Choosing moments to bound the energy of a seven-site cluster with 11 bonds in the attractive Hubbard model

The seven sites have one orbital each, and the 11 bonds are 1–2–…–7, 1–3, 1–5, 1–7, 2–5 and 2–7. The Hamiltonian is H = −t Σ hᵢⱼ + U Σ nᵢ↑nᵢ↓, where hᵢⱼ = Σσ (c†ᵢσ cⱼσ + h.c.) hops along a bond. Here t = 1 and U = −4, so energies are in units of t.

E₀ is the lowest energy of this finite lattice model with eight electrons. Which of 11 families of constraints raise a lower bound on it most?

Bounds are rounded outwards (lower ones down, upper ones up), and in the table of candidates, shares between 1.5% and 2% are rounded down. Unless stated otherwise, gaps and percentages come from the printed numbers.

The one-electron levels are −3.360, −1, −0.656, 0.339, 1 (twice) and 2.677, so eight free electrons close a shell below a gap of 0.661, at a total of −9.35. With the interaction, the best determinant found gives E₀ ≤ −19.9380, and a Lanczos vector of spin 0 over 1225 determinants gives E₀ ≤ −20.8449. Their difference, 0.9069, serves as the correlation energy.

A ground state makes the matrix ⟨A†B⟩ positive semidefinite for A, B in any list of operators, and has ⟨A†(Σnᵢ − 8)⟩ = 0, so the least ⟨H⟩ under these conditions is a lower bound. The first list has 1, cᵢσ, nᵢ, nᵢ↑nᵢ↓, cᵢ↑cᵢ↓, the spins Sᵢ and their adjoints. Averaging over spin rotations and the four permutations of the sites that preserve H leaves 75 unknown moments, and the bound is −25.3535, which up to rounding is the free value plus U for four pairs. No state has the optimal moments found. They make site 1 empty, single and double with probabilities p₀ = 0.619, p₁ = 0.000 and p₂ = 0.381, for which Cauchy–Schwarz limits √(⟨h₁₂⟩² + ⟨h₁₃⟩² + ⟨h₁₅⟩² + ⟨h₁₇⟩²) to √(8p₁)(√p₀ + √p₂) = 0.00, yet they have √(1.526² + 0.524² + 0.695² + 0.524²) = 1.83.

At site 3 the equations of motion are
  [c₃↑, H] = −c₁↑ − c₂↑ − c₄↑ − 4n₃↓c₃↑,
  [n₃↓c₃↑, H] = −4n₃↓c₃↑ − (n₃↓c₁↑ − S⁻₃c₁↓ + c†₁↓c₃↑c₃↓) − (n₃↓c₂↑ − S⁻₃c₂↓ + c†₂↓c₃↑c₃↓) − (n₃↓c₄↑ − S⁻₃c₄↓ + c†₄↓c₃↑c₃↓).
They suggest some of these 11 candidates, each taken together with adjoints, spin-rotated images and i ↔ j:
- Hubbard operators: nᵢ↓cᵢ↑ on the 7 sites
- hops: Σσ c†ᵢσ cⱼσ on the 11 bonds
- singlet pairs: cᵢ↑cⱼ↓ − cᵢ↓cⱼ↑ on the 11 bonds
- spin-dressed electrons: Sᶻᵢcⱼ↑ + S⁻ᵢcⱼ↓ on the 11 bonds
- charge-dressed electrons: nᵢcⱼ↑ on the 11 bonds
- pair-dressed holes: c†ⱼ↓cᵢ↑cᵢ↓ on the 11 bonds
- spin-3/2 operators: S⁺ᵢcⱼ↓ on the 11 bonds
- assisted hops: Σσ (nᵢ,−σ − ½)c†ᵢσ cⱼσ on the 11 bonds
- distant spin dressings: Sᶻᵢcₖ↑ + S⁻ᵢcₖ↓ on the 8 pairs i, k two bonds apart
- distant charge dressings: nᵢcₖ↑ on the 8 pairs i, k two bonds apart
- three-site density matrices: ρ ⪰ 0 on the 20 connected triples

Each round tries every candidate left. The table gives the share of the remaining gap that it closes, and the best is kept. A row ends when its family is kept. We stop after six rounds. Figures for sets whose bounds aren't printed use unrounded values.

candidate | round 1 | round 2 | round 3 | round 4 | round 5 | round 6
Hubbard operators | 83%
hops | 43% | 0% | 1% | 0.3% | 0.2% | 1%
singlet pairs | 0% | 0% | 0% | 0.5% | 0.1% | 1.5%
spin-dressed electrons | 53% | 21% | 20% | 20% | 19%
charge-dressed electrons | 0% | 40%
pair-dressed holes | 0% | 16% | 59%
spin-3/2 operators | 0% | 0% | 0.1% | 0% | 0% | 1%
assisted hops | 50% | 11% | 1% | <0.1% | <0.1% | 0.3%
distant spin dressings | 17% | 12% | 16% | 9% | 11% | 38%
distant charge dressings | 0% | 15% | 23% | 25%
three-site density matrices | 66% | 31% | 16% | 16% | 14% | 20%

round | added | moments | largest block | seconds for the kept set | E₀ ≥ | gap/correlation energy
1 | Hubbard operators | 102 | 8 | 0.05 | −21.5914 | 82%
2 | charge-dressed electrons | 226 | 17 | 0.09 | −21.2955 | 50%
3 | pair-dressed holes | 413 | 26 | 0.2 | −21.0309 | 21%
4 | distant charge dressings | 554 | 30 | 0.4 | −20.9851 | 15%
5 | spin-dressed electrons | 839 | 39 | 0.8 | −20.9590 | 13%
6 | distant spin dressings | 1009 | 45 | 1.6 | −20.9159 | 7.8%

The charge-dressed electrons work together with the Hubbard operators: they raise the bound by under 0.001 in round 1, but by 0.2959 in round 2. Once the Hubbard operators are in, the gain from three-site density matrices falls from 2.982 to 0.233. Leaving one family out of the final set multiplies its gap by 7.2 (Hubbard operators), 3.7 (charge-dressed electrons), 2.4 (pair-dressed holes), 1.61 (distant charge dressings), 1.76 (spin-dressed electrons) and 1.61 (distant spin dressings).

Here are some uncertified moments of the optima found, beside the symmetry-averaged trial state's. Spin correlations are left out where the energy needn't fix them yet.

moment | round 1 | round 2 | round 6 | trial state
⟨n₁⟩ | 0.843 | 0.755 | 0.724 | 0.715
⟨n₃⟩ | 1.160 | 1.219 | 1.209 | 1.187
⟨n₄⟩ | 1.369 | 1.379 | 1.363 | 1.375
⟨n₅⟩ | 1.256 | 1.294 | 1.409 | 1.446
⟨n₁↑n₁↓⟩ | 0.328 | 0.265 | 0.242 | 0.233
⟨n₃↑n₃↓⟩ | 0.500 | 0.523 | 0.507 | 0.491
⟨n₄↑n₄↓⟩ | 0.614 | 0.617 | 0.605 | 0.608
⟨n₅↑n₅↓⟩ | 0.535 | 0.545 | 0.603 | 0.621
⟨h₁₂⟩ | 0.938 | 1.005 | 1.068 | 1.099
⟨h₁₃⟩ | 0.664 | 0.632 | 0.610 | 0.606
⟨h₁₅⟩ | 0.543 | 0.594 | 0.562 | 0.563
⟨h₃₄⟩ | 0.865 | 0.857 | 0.886 | 0.929
⟨h₄₅⟩ | 0.755 | 0.723 | 0.631 | 0.596
⟨S₁·S₂⟩ | – | – | −0.073 | −0.077
⟨S₁·S₃⟩ | – | – | −0.032 | −0.032
⟨S₁·S₅⟩ | – | – | −0.027 | −0.027
⟨S₃·S₄⟩ | – | – | −0.055 | −0.059

The mean occupations per one-electron orbital, each rounded on its own, are:

level | round 1 | round 2 | round 6 | trial state
−3.360 | 1.972 | 1.938 | 1.917 | 1.918
−1.000 | 1.845 | 1.860 | 1.841 | 1.832
−0.656 | 1.802 | 1.786 | 1.779 | 1.787
0.339 | 1.235 | 1.342 | 1.440 | 1.501
1.000 | 0.524 | 0.497 | 0.431 | 0.398
2.677 | 0.099 | 0.079 | 0.161 | 0.167

With the multipliers checked in interval arithmetic, the families kept give −20.9159 ≤ E₀ ≤ −20.8449. For other values of U, here is the bracket with the first list and Hubbard operators, and the share of it that one more family closes.

U | −8 | −2 | 1 | 2 | 4 | 8 | 16
E₀ ≤ | −34.959 | −14.646 | −7.072 | −5.016 | −1.622 | 3.548 | 12.229
E₀ ≥ | −35.888 | −15.014 | −7.267 | −5.656 | −2.900 | 1.873 | 10.484
hops | 0% | 0% | 5% | 0% | 0% | 0% | 0%
singlet pairs | 0% | 0% | 5% | 0% | 0% | 0% | 0%
spin-dressed electrons | 17% | 29% | 77% | 66% | 54% | 55% | 61%
charge-dressed electrons | 45% | 38% | 38% | 18% | 14% | 18% | 27%
pair-dressed holes | 20% | 16% | 25% | 8% | 3% | 2% | 1%
spin-3/2 operators | 0% | 0% | 0% | 0% | 0% | 0% | 0%
assisted hops | 19% | 7% | 8% | 14% | 16% | 21% | 36%
distant spin dressings | 6% | 18% | 36% | 26% | 24% | 27% | 24%
distant charge dressings | 12% | 17% | 13% | 8% | 6% | 5% | 4%
three-site density matrices | 39% | 29% | 53% | 50% | 42% | 48% | 60%